Proving the ground-state spin of a seven-site cluster with 12 bonds as the repulsion varies

The seven sites have one orbital each, and the 12 bonds are 1–2–3–4–5–6, 1–3, 2–4, 2–6, 3–6, 3–7, 4–6 and 5–7. The Hamiltonian is H = −Σ tᵢⱼhᵢⱼ + U Σ nᵢ↑nᵢ↓, where hᵢⱼ = Σσ (c†ᵢσ cⱼσ + h.c.) hops along a bond. The hopping tᵢⱼ is 0.3 on 4–6, and 1 on the other bonds.

E(S) is the finite model's lowest energy with nine electrons and total spin S. Which spin is lowest at each point of 4 ≤ U ≤ 16?

Lower bounds are rounded down, intervals where the spin is proved are rounded inwards, and those that contain a crossing outwards. Percentages come from the printed intervals.

The one-electron levels are −3.468, −1.084, −0.305, 0.300, 0.669, 1.317 and 2.571, so nine free electrons leave an open shell, with one in the orbital at 0.669. Values on a grid prove nothing in between, but each E is a minimum of functions linear in U, and so is concave. It therefore lies above the chord through any two lower bounds, between their points, and below the straight line ⟨H(U)⟩ of any one trial state, whose slope is that state's number of doubly occupied sites. The lower bounds below come from verified Cholesky factorizations (the numbers of multiplets are 490 for S = 1/2 and 224 for S = 3/2; 0.3 s in all), and the lines from the lowest state at each point, rounded upwards.

U | E(1/2) ≥ | line above E(1/2) | E(3/2) ≥ | line above E(3/2) | other spins ≥
4 | 1.9237 | −7.264 + 2.297U | 2.0654 | −6.7565 + 2.2056U | 3.4475
6 | 6.3428 | −6.4714 + 2.1358U | 6.3809 | −6.3359 + 2.1195U | 7.4475
8 | 10.5632 | −6.1506 + 2.0893U | 10.5706 | −6.0291 + 2.075U | 11.4475
8.5 | 11.6058 | −6.0842 + 2.0812U | 11.6062 | −5.9676 + 2.0676U | 12.4475
10 | 14.7126 | −5.9112 + 2.0624U | 14.6939 | −5.8115 + 2.0506U | 15.4475
12 | 18.8195 | −5.7292 + 2.0458U | 18.7794 | −5.6537 + 2.0362U | 19.4475
16 | 26.9610 | −5.4758 + 2.0274U | 26.8893 | −5.4443 + 2.0209U | 27.4475

The lines above E(3/2) from U = 12 and 16 meet at U ≈ 13.68627, at a height of 22.2143. The nearest rival chord, under E(1/2), is at 22.2517 there and clears both ends too, so S = 3/2 on that whole interval. Between U = 6 and 4, the chord under E(3/2) minus the line −6.4714 + 2.1358U above E(1/2) goes from 0.0375 to −0.0064, which gives S = 1/2 from 6 down to 4.292. Between U = 10 and 8.5, the chord under E(1/2) minus the line −5.8115 + 2.0506U above E(3/2) goes from 0.0181 to −0.0128, which gives S = 3/2 from 10 down to 9.122. The points were chosen one at a time, each near the middle of a long stretch that was still open. Using every interval's chords and the lines from its two ends, they decide this much:

point added | proved | share of the range left open
4 and 16 | S = 1/2 on (4, 4.61); S = 3/2 on (14.92, 16) | 86%
8 | S = 1/2 on (4, 4.82) and (7.82, 8.13); S = 3/2 on (13.55, 16) | 70%
12 | S = 1/2 on (4, 4.82) and (7.82, 8.18); S = 3/2 on (10.61, 16) | 45%
6 | S = 1/2 on (4, 8.18); S = 3/2 on (10.61, 16) | 20%
10 | S = 1/2 on (4, 8.24); S = 3/2 on (9.25, 16) | 8.4%
8.5 | S = 1/2 on (4, 8.5); S = 3/2 on (8.84, 16) | 2.8%

The doublet and the quartet cross somewhere in 8.50 ≤ U ≤ 8.84. At U = 8.5 their lines' slopes are 2.0812 and 2.0676, so raising U favours the quartet.